A ladder of bounds on the lowest ¹A₁, ³A₁ and ³B₂ levels of BeH₂⁴⁺ (isosceles triangle with apex angle 90°, R = 1.25 bohr)

Two electrons move in the continuum around fixed nuclei: H(1) and H(2) are each a distance R from Be, at an angle of 90°, where R = 1.25. In atomic units Ĥ = h₁ + h₂ + 1/r₁₂, with h = −∇²/2 − 1/r_H(1) − 4/r_Be − 1/r_H(2). Energies omit the nuclear repulsion, 2·4/1.25 + 1/1.768 ≈ 6.966. The point group is C2v, with H(1) at (0, 0.88, −0.59), Be at (0, 0, 0.29) and H(2) at (0, −0.88, −0.59). In each of the sectors ¹A₁ (totally symmetric), ³A₁ and ³B₂ (transforming like y), the levels are E₀ ≤ E₁ ≤ …, with each multiplet counted once. Enclose E₀.

Bounds are rounded outwards (lower ones and ρ down, upper ones up). Percentage gaps come from the printed numbers.

The simplest bound unites the centres. With the hydrogen-like g_A = −∇²/2 − 6/r_A, h = (1/6)g_H(1) + (2/3)g_Be + (1/6)g_H(2), so dropping the repulsion and filling each g's shells gives at least −36 for singlets (1s²) and −22.5 for triplets (1s 2s). The states of h below −1.41 are counted by the eigenvalues above 1 of its Birman–Schwinger kernel. Expanding that in 1518 Sturmians, with a bound on the rest, shows that eigenvalue number 15 is at most 0.923, so there are only 14: 7×a₁ + 3×b₂ + 3×b₁ + a₂. Gaussian orbitals |i⟩ approximate those, and 4×b₂ + 7×a₁ + 3×b₁ + a₂ more, marked °, allow for correlation. Bounds on their residuals prove h ≥ Σ eᵢ|i⟩⟨i| − 1.41(1 − P), where P projects on all 29. These are the main ones used below, with their radius about the centre of charge, their mean inverse distance from each kind of centre (which shows where they sit) and their e:

orbital | √⟨r²⟩ | ⟨1/r_H(1)⟩ | ⟨1/r_Be⟩ | e
1a₁ | 0.516 | 0.81 | 3.99 | −9.609
2a₁ | 1.13 | 1.10 | 1.12 | −4.005
1b₂ | 1.19 | 1.01 | 1.04 | −3.741
3a₁ | 1.5 | 0.56 | 1.09 | −3.069
2b₂ | 1.8 | 0.78 | 0.74 | −2.173
4a₁ | 2.0 | 0.64 | 0.62 | −2.000
5a₁ | 2.0 | 0.63 | 0.66 | −1.938
3b₂ | 2.6 | 0.49 | 0.54 | −1.748
4b₂° | 2.0 | 0.79 | 0.79 | −0.953

¹A₁ has 14·15/2 (a₁⊗a₁) + 7·8/2 (b₂⊗b₂) + 6·7/2 (b₁⊗b₁) + 2·3/2 (a₂⊗a₂) = 157 configurations. ³A₁ has 14·13/2 (a₁⊗a₁) + 7·6/2 (b₂⊗b₂) + 6·5/2 (b₁⊗b₁) + 2·1/2 (a₂⊗a₂) = 128 configurations. ³B₂ has 14·7 (a₁⊗b₂) + 6·2 (b₁⊗a₂) = 110 configurations. Without repulsion a configuration has its bare energy, the sum of its e. A state with an electron outside P is only known to lie above −9.609 − 1.41 = −11.019, a ceiling on every bound from these orbitals. Bazley's projection restores part of the repulsion: by Cauchy–Schwarz, 1/r₁₂ is at least the operator that is (Q r₁₂ Q)⁻¹ on a set Q of configurations and 0 elsewhere, so that replacement lowers every level.

Alone in Q, a configuration is lifted by 1/⟨r₁₂⟩, which is less than its true ⟨1/r₁₂⟩, while the others stay at their bare energies. The lowest few are:

sector | configuration | bare | ⟨r₁₂⟩ | bare + 1/⟨r₁₂⟩ | ⟨1/r₁₂⟩
¹A₁ | (1a₁)² | −9.609 − 9.609 = −19.218 | 0.5482 | −17.39 | 2.50
¹A₁ | 1a₁ 2a₁ | −9.609 − 4.005 = −13.614 | 1.219 | −12.79 | 1.11
¹A₁ | 1a₁ 3a₁ | −9.609 − 3.069 = −12.678 | 1.313 | −11.92 | 1.06
¹A₁ | 1a₁ 4a₁ | −9.609 − 2.000 = −11.609 | 2.016 | −11.11 | 0.623
³A₁ | 1a₁ 2a₁ | −9.609 − 4.005 = −13.614 | 1.282 | −12.83 | 0.910
³A₁ | 1a₁ 3a₁ | −9.609 − 3.069 = −12.678 | 1.359 | −11.94 | 0.877
³A₁ | 1a₁ 4a₁ | −9.609 − 2.000 = −11.609 | 2.023 | −11.11 | 0.595
³A₁ | 1a₁ 5a₁ | −9.609 − 1.938 = −11.547 | 1.984 | −11.04 | 0.615
³B₂ | 1a₁ 1b₂ | −9.609 − 3.741 = −13.350 | 1.251 | −12.55 | 0.944
³B₂ | 1a₁ 2b₂ | −9.609 − 2.173 = −11.782 | 1.717 | −11.20 | 0.704
³B₂ | 1a₁ 3b₂ | −9.609 − 1.748 = −11.357 | 2.460 | −10.95 | 0.509
³B₂ | 1a₁ 4b₂° | −9.609 − 0.953 = −10.562 | 1.839 | −10.02 | 0.750

With Q made of all configurations of the lowest orbitals (15 s in all), each sector's first two levels are bounded as follows:

orbitals | size of Q in ¹A₁ | E₀ ≥ | E₁ ≥ | size of Q in ³A₁ | E₀ ≥ | E₁ ≥ | size of Q in ³B₂ | E₀ ≥ | E₁ ≥
1 | 1 | −17.394 | −13.614 | 0 | −13.614 | −12.678 | 0 | −13.350 | −11.782
2 | 3 | −17.359 | −12.767 | 1 | −12.835 | −12.678 | 0 | −13.350 | −11.782
3 | 4 | −17.357 | −12.763 | 1 | −12.835 | −12.678 | 2 | −12.549 | −11.782
4 | 5 | −17.354 | −12.762 | 1 | −12.835 | −12.678 | 2 | −12.549 | −11.782
6 | 10 | −17.322 | −12.759 | 4 | −12.829 | −11.933 | 6 | −12.535 | −11.357
9 | 21 | −17.315 | −12.734 | 12 | −12.811 | −11.932 | 10 | −12.534 | −11.357
14 | 41 | −17.300 | −12.722 | 27 | −12.803 | −11.908 | 24 | −12.514 | −11.184
21 | 83 | −17.248 | −12.684 | 62 | −12.778 | −11.884 | 58 | −12.487 | −11.150
29 | 157 | −17.035 | −12.620 | 128 | −12.752 | −11.854 | 110 | −12.462 | −11.133

For a normalized ψ of K symmetrized correlated Gaussians, λ = ⟨Ĥ⟩ is an upper bound and r = (Ĥ − λ)ψ is the residual. If λ < ρ ≤ E₁, then (Ĥ − E₀)(Ĥ − ρ) ≥ 0, which gives Temple's E₀ ≥ λ − ‖r‖²/(ρ − λ). Even with half its kinetic energy, h is certified to stay above −18.6. So with T the electrons' kinetic energy and any s > 0, Ĥ + c ≥ (T + s)/2 for c = 37.2 + s/2. Dividing the product by Ĥ + c discounts the residual's short wavelengths, and gives the weighted bound E₀ ≥ λ − μ(ρ + c)/(ρ − λ) for a certified μ ≥ 2⟨r|(T + s)⁻¹|r⟩. Both norms are rounded up far enough to cover the rounding of λ.

¹A₁ has ρ = −12.62, s = 10 and c = 42.2:

K | λ | ‖r‖² | μ | Temple's bound | weighted bound | seconds
2 | −16.535 | 119 | 0.713 | −47.0 | −21.923 | 0.1
4 | −16.797 | 74.9 | 0.179 | −34.8 | −18.065 | 0.3
8 | −16.865 | 39.4 | 0.0281 | −26.15 | −17.061 | 0.5
16 | −16.8761 | 17.8 | 0.00401 | −21.06 | −16.9040 | 1.1
32 | −16.87760 | 6.26 | 0.000368 | −18.35 | −16.88016 | 2.7
64 | −16.877737 | 2.38 | 2.39×10⁻⁵ | −17.437 | −16.877904 | 7.6
128 | −16.8777451 | 1.24 | 2.31×10⁻⁶ | −17.169 | −16.8777612 | 24

In the last row ρ − λ = 4.2577451, so the weighted bound subtracts 2.31×10⁻⁶·29.58/4.2577451 ≤ 0.0000161.

³A₁ has ρ = −11.854, s = 10 and c = 42.2:

K | λ | ‖r‖² | μ | Temple's bound | weighted bound | seconds
4 | −12.594 | 54.5 | 0.185 | −86.3 | −20.181 | 0.3
8 | −12.699 | 40.9 | 0.0774 | −61.2 | −15.479 | 0.6
16 | −12.735 | 19.7 | 0.0152 | −35.1 | −13.259 | 1.2
32 | −12.7420 | 9.38 | 0.00216 | −23.4 | −12.8159 | 2.9
64 | −12.74298 | 3.30 | 0.000216 | −16.46 | −12.75036 | 8.1
128 | −12.743066 | 1.25 | 2.30×10⁻⁵ | −14.15 | −12.743852 | 25
256 | −12.743073 | 0.977 | 5.14×10⁻⁶ | −13.85 | −12.743249 | 86

In the last row ρ − λ = 0.889073, so the weighted bound subtracts 5.14×10⁻⁶·30.346/0.889073 ≤ 0.000176.

³B₂ has ρ = −11.133, s = 10 and c = 42.2:

K | λ | ‖r‖² | μ | Temple's bound | weighted bound | seconds
4 | −12.316 | 51.1 | 0.181 | −55.6 | −17.070 | 0.2
8 | −12.422 | 28.3 | 0.0496 | −34.4 | −13.618 | 0.5
16 | −12.446 | 15.5 | 0.0105 | −24.3 | −12.695 | 1
32 | −12.4509 | 6.45 | 0.00136 | −17.35 | −12.4830 | 2.5
64 | −12.45153 | 2.41 | 0.000130 | −14.28 | −12.45460 | 6.4
128 | −12.451583 | 1.29 | 1.90×10⁻⁵ | −13.430 | −12.452031 | 21
256 | −12.4515900 | 0.929 | 4.08×10⁻⁶ | −13.157 | −12.4516862 | 83

In the last row ρ − λ = 1.3185900, so the weighted bound subtracts 4.08×10⁻⁶·31.067/1.3185900 ≤ 0.0000962.

Here are the lower bounds together. In brackets is each one's gap to the best upper bound, relative to the ionization energy (the ion's ground energy, from a separate trial function, less this level's upper bound: −9.608 + 16.877 = 7.269 for ¹A₁, −9.608 + 12.743 = 3.135 for ³A₁, −9.608 + 12.451 = 2.843 for ³B₂).

method | ¹A₁ | ³A₁ | ³B₂
united centres | −36 (263%) | −22.5 (311%) | −22.5 (353%)
bare | −19.218 (32%) | −13.614 (28%) | −13.350 (32%)
Bazley, one configuration | −17.394 (7.1%) | −12.835 (2.9%) | −12.551 (3.5%)
Bazley, 29 orbitals | −17.035 (2.2%) | −12.752 (0.28%) | −12.462 (0.37%)
Temple | −17.169 (4.0%) | −13.85 (35%) | −13.157 (25%)
weighted | −16.8777612 (0.00022%) | −12.743249 (0.0056%) | −12.4516862 (0.0034%)
E₀ ∈ | [−16.8777612, −16.8777451] | [−12.743249, −12.743073] | [−12.4516862, −12.4515900]

³A₁ − ¹A₁ is in [4.1344961, 4.1346882], and the first row whose bound on ³A₁ proves that order is "bare". ³B₂ − ¹A₁ is in [4.4260589, 4.4261712], and the first row whose bound on ³B₂ proves that order is "bare". Adding at least 6.965 for the centres puts ¹A₁ above −9.913, at least 3.684 above separated ground-state Be²⁺ + H⁺ + H⁺ (at most −(4 − 5/16)² ≤ −13.597, by a screened 1s² trial function). Adding at least 6.965 for the centres puts ³A₁ above −5.779, at least 2.721 above separated ground-state Be³⁺ + H + H⁺ (−8 − 1/2 = −8.5). The lowest triplet is ³A₁, as the same methods give ³B₂ ≥ −12.4516862, ³B₁ ≥ −12.037 and at least −11.019 in every other sector. The last trial functions have these means, which are not bounds (Σ runs over the electrons, and equivalent centres are averaged):

state | kinetic energy | r₁₂ | 1/r₁₂ | Σ1/r_H(1) | Σ1/r_Be
¹A₁ | 13.604 | 0.621 | 2.183 | 1.625 | 7.354
³A₁ | 10.141 | 1.40 | 0.830 | 1.886 | 4.986
³B₂ | 9.853 | 1.38 | 0.850 | 1.813 | 4.882